A sum of squares for a Heisenberg magnet on a graph of eight sites and ten bonds

Site i has spin sᵢ and spin vector Sᵢ (ħ = 1). Enclose the lowest eigenvalue E₀ of
  (a) H = 3S₁·S₂ + 3S₁·S₃ + 2S₂·S₄ + 3S₂·S₅ + 3S₃·S₅ + 2S₃·S₆ + 3S₄·S₇ + 2S₅·S₇ + 2S₅·S₈ + 3S₆·S₈, with all spins 1/2
  (b) H = 2S₁·S₂ + 2S₁·S₃ + 2S₂·S₄ + S₂·S₅ + S₃·S₅ + 2S₃·S₆ + 2S₄·S₇ + S₅·S₇ + S₅·S₈ + 2S₆·S₈, with all spins 1/2

Bounds are rounded outwards (lower ones down, upper ones up). Percentages come from the rounded numbers as printed.

(a) The aim is to write the energy as a constant plus squares A†A, whose means cannot be negative. Write [i j] for 4Sᵢ·Sⱼ. For spins ½, [i j]² = 3 − 2[i j] and [i j][j k] + [j k][i j] = 2[i k]. H is unchanged by the site permutation (2 3)(4 6)(7 8). Average the ground state over the group that this generates, and write ≃ between operators that then have equal means. Let K = 4H ≃ 6[1 2] + 4[2 4] + 6[2 5] + 6[4 7] + 4[5 7], and take
  A₁ = 8 + 2[1 3] + 2[3 5] + [3 6]
    A₁² = 91 + 24[1 3] + 24[3 5] + 14[3 6] + 8[1 5] + 4[1 6] + 4[5 6] ≃ 91 + 24[1 2] + 24[2 5] + 14[2 4] + 8[1 5] + 4[1 4] + 4[4 5]
  A₂ = 10 + 2[5 8] + 3[6 8]
    A₂² = 139 + 32[5 8] + 42[6 8] + 12[5 6] ≃ 139 + 32[5 7] + 42[4 7] + 12[4 5]
Let W = 2A₁² + A₂², and compare it with the energy term by term:
operator | coefficient in W | in 8K
[1 2] | 2·24 = 48 | 48
[2 4] | 2·14 = 28 | 32
[2 5] | 2·24 = 48 | 48
[4 7] | 42 | 48
[5 7] | 32 | 32
[1 5] | 2·8 = 16 | 0
[1 4] | 2·4 = 8 | 0
[4 5] | 2·4 + 12 = 20 | 0
1 | 2·91 + 139 = 321 | 0
So 8K ≃ W − 321 + 4[2 4] + 6[4 7] − 16[1 5] − 8[1 4] − 20[4 5]. As ⟨W⟩ ≥ 0 and each bracket is −3 or 1, 4E₀ ≥ (−321 − 12 − 18 − 16 − 8 − 20)/8 = −395/8 = −49.375.

For an upper bound, take 3a + 3b + 2c + 2d, where a = (1,2)(3,5)(4,7)(6,8), b = (1,3)(2,5)(4,7)(6,8), c = (1,2)(3,6)(4,7)(5,8), d = (1,3)(2,4)(5,7)(6,8) are products of singlets (↑↓ − ↓↑)/√2. Between two of them, Sᵢ·Sⱼ is −3/4 or 3/4 times the overlap if their bonds link i to j in an odd or even number of steps, and otherwise 0. So
  ⟨a|H|a⟩ = (3/4)(−3 − 3 − 3 − 3) = −9
  ⟨a|b⟩ = 1/2, ⟨a|H|b⟩ = (3/8)(−3 − 3 − 3 − 3 − 3 − 3) = −27/4
  ⟨a|c⟩ = 1/2, ⟨a|H|c⟩ = (3/8)(−3 − 3 − 2 − 3 − 2 − 3) = −6
  ⟨a|d⟩ = 1/4, ⟨a|H|d⟩ = (3/16)(−3 − 3 − 2 − 3 − 3 − 3 − 2 − 3) = −33/8
  ⟨b|H|b⟩ = (3/4)(−3 − 3 − 3 − 3) = −9
  ⟨b|c⟩ = 1/4, ⟨b|H|c⟩ = (3/16)(−3 − 3 − 3 − 3 − 2 − 3 − 2 − 3) = −33/8
  ⟨b|d⟩ = 1/2, ⟨b|H|d⟩ = (3/8)(−3 − 2 − 3 − 3 − 2 − 3) = −6
  ⟨c|H|c⟩ = (3/4)(−3 − 2 − 3 − 2) = −15/2
  ⟨c|d⟩ = 1/8, ⟨c|H|d⟩ = (3/32)(−3 − 3 − 2 − 3 − 3 − 2 − 3 − 2 − 2 − 3) = −39/16
  ⟨d|H|d⟩ = (3/4)(−3 − 2 − 2 − 3) = −15/2
and ⟨H⟩ = [9·(−9) + 18·(−27/4) + 12·(−6) + 12·(−33/8) + 9·(−9) + 12·(−33/8) + 12·(−6) + 4·(−15/2) + 8·(−39/16) + 4·(−15/2)]/[9 + 18·(1/2) + 12·(1/2) + 12·(1/4) + 9 + 12·(1/4) + 12·(1/2) + 4 + 8·(1/8) + 4] = −101/9 ≤ −11.2222.

Hence −12.3438 ≤ E₀ ≤ −11.2222, a gap of 10% of the trial energy's depth below the spectrum's mean (at 0). Numerically (uncertified) E₀ ≈ −11.4407, so the lower bound has 81% of the slack.

(b) Average as before. Let K = 4H ≃ 4[1 2] + 4[2 4] + 2[2 5] + 4[4 7] + 2[5 7], and take
  A₁ = 7 + 2[1 2] + [2 4] + [2 5]
    A₁² = 67 + 20[1 2] + 12[2 4] + 12[2 5] + 4[1 4] + 4[1 5] + 2[4 5]
  A₂ = 5 + 3[4 5] + 2[4 7] + 2[5 7]
    A₂² = 76 + 20[4 5] + 24[4 7] + 24[5 7]
  A₃ = 5 + [3 6] − [5 6] + [6 8]
    A₃² = 34 + 8[3 6] − 12[5 6] + 8[6 8] − 2[3 5] + 2[3 8] − 2[5 8] ≃ 34 + 8[2 4] − 12[4 5] + 8[4 7] − 2[2 5] + 2[2 7] − 2[5 7]
Let W = 2A₁² + A₂² + 2A₃²:
operator | in W | in 10K
[1 2] | 2·20 = 40 | 40
[2 4] | 2·12 + 2·8 = 40 | 40
[2 5] | 2·12 + 2·(−2) = 20 | 20
[4 7] | 24 + 2·8 = 40 | 40
[5 7] | 24 + 2·(−2) = 20 | 20
[1 4] | 2·4 = 8 | 0
[1 5] | 2·4 = 8 | 0
[4 5] | 2·2 + 20 + 2·(−12) = 0 | 0
[2 7] | 2·2 = 4 | 0
1 | 2·67 + 76 + 2·34 = 278 | 0
So 10K ≃ W − 278 − 8[1 4] − 8[1 5] − 4[2 7]. Thus 4E₀ ≥ (−278 − 8 − 8 − 4)/10 = −149/5 = −29.8.

For an upper bound, take a + b + c + d, where a = (1,2)(3,5)(4,7)(6,8), b = (1,3)(2,4)(5,7)(6,8), c = (1,2)(3,6)(4,7)(5,8), d = (1,3)(2,5)(4,7)(6,8). So
  ⟨a|H|a⟩ = (3/4)(−2 − 1 − 2 − 2) = −21/4
  ⟨a|b⟩ = 1/4, ⟨a|H|b⟩ = (3/16)(−2 − 2 − 2 − 1 − 1 − 2 − 1 − 2) = −39/16
  ⟨a|c⟩ = 1/2, ⟨a|H|c⟩ = (3/8)(−2 − 1 − 2 − 2 − 1 − 2) = −15/4
  ⟨a|d⟩ = 1/2, ⟨a|H|d⟩ = (3/8)(−2 − 2 − 1 − 1 − 2 − 2) = −15/4
  ⟨b|H|b⟩ = (3/4)(−2 − 2 − 1 − 2) = −21/4
  ⟨b|c⟩ = 1/8, ⟨b|H|c⟩ = (3/32)(−2 − 2 − 2 − 1 − 1 − 2 − 2 − 1 − 1 − 2) = −3/2
  ⟨b|d⟩ = 1/2, ⟨b|H|d⟩ = (3/8)(−2 − 2 − 1 − 2 − 1 − 2) = −15/4
  ⟨c|H|c⟩ = (3/4)(−2 − 2 − 2 − 1) = −21/4
  ⟨c|d⟩ = 1/4, ⟨c|H|d⟩ = (3/16)(−2 − 2 − 1 − 1 − 2 − 2 − 1 − 2) = −39/16
  ⟨d|H|d⟩ = (3/4)(−2 − 1 − 2 − 2) = −21/4
and ⟨H⟩ = [−21/4 + 2·(−39/16) + 2·(−15/4) + 2·(−15/4) − 21/4 + 2·(−3/2) + 2·(−15/4) − 21/4 + 2·(−39/16) − 21/4]/[1 + 2·(1/4) + 2·(1/2) + 2·(1/2) + 1 + 2·(1/8) + 2·(1/2) + 1 + 2·(1/4) + 1] = −75/11 ≤ −6.8181.

Hence −7.45 ≤ E₀ ≤ −6.8181, a gap of 9.3% of the trial energy's depth below the spectrum's mean (at 0). Numerically E₀ ≈ −7.0423, so the lower bound has 65% of the slack.